Pairing of 62 active electrons in shells of a spherical metal cluster: quasi-spin bounds

Above eleven frozen levels, the model keeps five levels (1i, 3p, 1j, 2g, 3d) at ε = 0, 0.8, 2.5, 2.6, 4.1 (in model units), with room for Ω = 13, 3, 15, 9, 5 time-reversed pairs. All 62 electrons are paired (seniority 0). With p_j pairs in level j, and S₊ = Σ S_j₊ creating a pair in any state,
H = 1.6 p₂ + 5 p₃ + 5.2 p₄ + 8.2 p₅ − G S₊S₋, G = 0.15.
Bound the lowest energy E in this sector.

Bounds are rounded outwards (lower ones down, upper ones up), and the terms that go into them to the safe side. Gaps come from the printed numbers, unless stated otherwise.

The levels are quasi-spins 13/2, 3/2, 15/2, 9/2, 5/2, with S_j₊S_j₋ = p_j(Ω_j − p_j + 1). The Fermi sea p = (13, 3, 15, 0, 0) gives E ≤ 79.8 − 0.15·(13·1 + 3·1 + 15·1) = 75.15. The total quasi-spin is ≤ 45/2, so its Casimir gives S₊S₋ ≤ 31·15 = 465 and E ≥ 79.8 − 0.15·465 = 10.05. The state φ that attains 465 fills each level to 31/45, and has energy (31/45)·167.6 − 69.75 ≤ 45.8.

Pair vibrations (RPA). Close the lowest four levels, with 40 pairs and energy 126.6. Let b = S_j₋/√Ω_j above and S_j₊/√Ω_j below. Then b†b is at most the number of excitations and [b, b†] ≤ 1, so Bogoliubov's sum of squares for true bosons, if stable, still bounds H from below. Give the bosons the coupling 0.043, and bound the other 0.107 of G by the Casimir. The modes solve
13/z + 3/(z − 1.6) + 15/(z − 5) + 9/(z − 5.2) + 5/(8.2 − z) = 1/0.043.
At z = 6.44 the left side is at most 2.02 + 0.62 + 10.42 + 7.26 + 2.85 < 1/0.043, so this chemical potential is stable, and the roots below that are ≤ 0.43, 1.74, 5.12 and 6.44. Their shifts from the closed levels give the zero-point energy, and the nine missing pairs count at the chemical potential, so E ≥ 126.6 − 9·6.44 − (0.43 − 0) − (1.74 − 1.6) − (5.12 − 5) − (6.44 − 5.2) − 0.107·465 ≥ 16.9.

Cauchy–Schwarz. Here the hole ordering S₊S₋ = S₋S₊ + 17 does better. With weights w = 0.23, 0.08, 0.34, 0.21, 0.14 of sum 1, S₋S₊ ≤ Σ S_j₋S_j₊/w_j, so H ≥ Σ f_j(p_j) − 2.55 with convex f_j:
f₁ = −(0.15/0.23)(p + 1)(13 − p), increments −7.2, −5.9, −4.6, −3.3, …, 8.5
f₂ = 1.6 p − (0.15/0.08)(p + 1)(3 − p), increments −0.3, 3.5, 7.2
f₃ = 5 p − (0.15/0.34)(p + 1)(15 − p), increments −0.7, 0.1, 1.0, 1.9, …, 11.6
f₄ = 5.2 p − (0.15/0.21)(p + 1)(9 − p), increments 0.2, 1.6, 3.1, 4.5, …, 11.6
f₅ = 8.2 p − (0.15/0.14)(p + 1)(5 − p), increments 5.0, 7.1, 9.3, 11.4, 13.6
The 31 smallest increments end at 7.2 (next: 7.2) and give p = (12, 2, 10, 5, 2), so E ≥ −8.48 − 2.43 + 25.73 + 8.85 + 6.75 − 2.55 ≥ 27.8.

Two-level pieces. Write H as a sum of four pieces, each with one step of the spectrum and a share of G, so that E is at least the sum of their minima. With q pairs above level k, a piece is tridiagonal in q, for two quasi-spins that Perron–Frobenius makes maximal.
k | piece | quasi-spins | q | lowest ≥
1 | 1.6 q − 0.027 S₊S₋ | 13/2, 16 | 18 to 31 | 19.59
2 | 3.4 q − 0.0675 S₊S₋ | 8, 29/2 | 15 to 29 | 29.47
3 | 0.2 q − 0.006 S₊S₋ | 31/2, 7 | 0 to 14 | −1.21
4 | 3 q − 0.0495 S₊S₋ | 20, 5/2 | 0 to 5 | −17.15
Piece 4 has diagonal (−15.345, −13.5825, −11.622, −9.4635, −7.107, −4.5525) and off-diagonal −0.0495·(√1550, √2640, √3132, √2912, √1890). Shifted by 17.15, its pivots are 1.81, 1.46, 1.11, 0.759, 0.638, 5.3 > 0.
Summing all four, E ≥ 30.70.

Barta. No off-diagonal element of H is positive, so E is at least the least local energy Hψ/ψ of any ψ > 0. With the amplitude Π x_j^p_j on each placement of the 31 pairs, Hψ/ψ = Σ 2ε_j p_j − G[31 + (Σ p_j/x_j)(Σ (Ω_j − p_j) x_j)]. For x = 1, 0.899, 0.564, 0.544, 0.32, the five lowest of the 1,564 fillings p and the highest are
(2, 0, 15, 9, 5): 162.8 − 0.15·(31 + 60.765·13.697) ≥ 33.30
(13, 3, 15, 0, 0): 79.8 − 0.15·(31 + 42.933·6.496) ≥ 33.31
(13, 3, 14, 1, 0): 80 − 0.15·(31 + 42.998·6.516) ≥ 33.32
(13, 3, 13, 2, 0): 80.2 − 0.15·(31 + 43.064·6.536) ≥ 33.33
(13, 3, 12, 3, 0): 80.4 − 0.15·(31 + 43.129·6.556) ≥ 33.33
(4, 3, 15, 9, 0): 126.6 − 0.15·(31 + 50.477·10.6) ≥ 41.69
So E ≥ 33.30.

The projected BCS state (S₁₊ + 0.83 S₂₊ + 0.5 S₃₊ + 0.48 S₄₊ + 0.29 S₅₊)³¹|0⟩/31! has a squared norm of about 0.0208, the t³¹ coefficient of (1 + t)¹³ (1 + 0.6889 t)³ (1 + 0.25 t)¹⁵ (1 + 0.2304 t)⁹ (1 + 0.0841 t)⁵. It has ⟨p⟩ ≈ 11.4, 2.50, 9.62, 5.60, 1.84 and, from unrounded values, Σ 2ε_j⟨p_j⟩ ≤ 96.2802 and ⟨S₊S₋⟩ ≥ 404.9608, so E ≤ 96.2802 − 0.15·404.9608 ≤ 35.537. Barta's least and greatest local energies Hψ/ψ for a converged ψ > 0 (1,564 components, 50 ms) give 35.530 ≤ E ≤ 35.531, with ⟨p⟩ ≈ 11.4, 2.50, 9.61, 5.62, 1.84. That upper bound is a gain of 39.619 on the sea, of which this projected state misses 0.015%.

The column G = 0.15 gives the gap from each lower bound above to 35.531, as a share of that gain. The other two use their own gains, and retuned, unrounded bounds.
method | G = 0.0375 | G = 0.15 | G = 0.6 | time
Casimir | 213% | 64% | 14% | <1 ms
bosons | 83% | 47% | 11% | 0.1 s
Cauchy–Schwarz | 43% | 20% | 15% | 80 ms
two-level pieces | 65% | 12% | 0.65% | 70 ms
Barta | 21% | 5.6% | 0.40% | 80 ms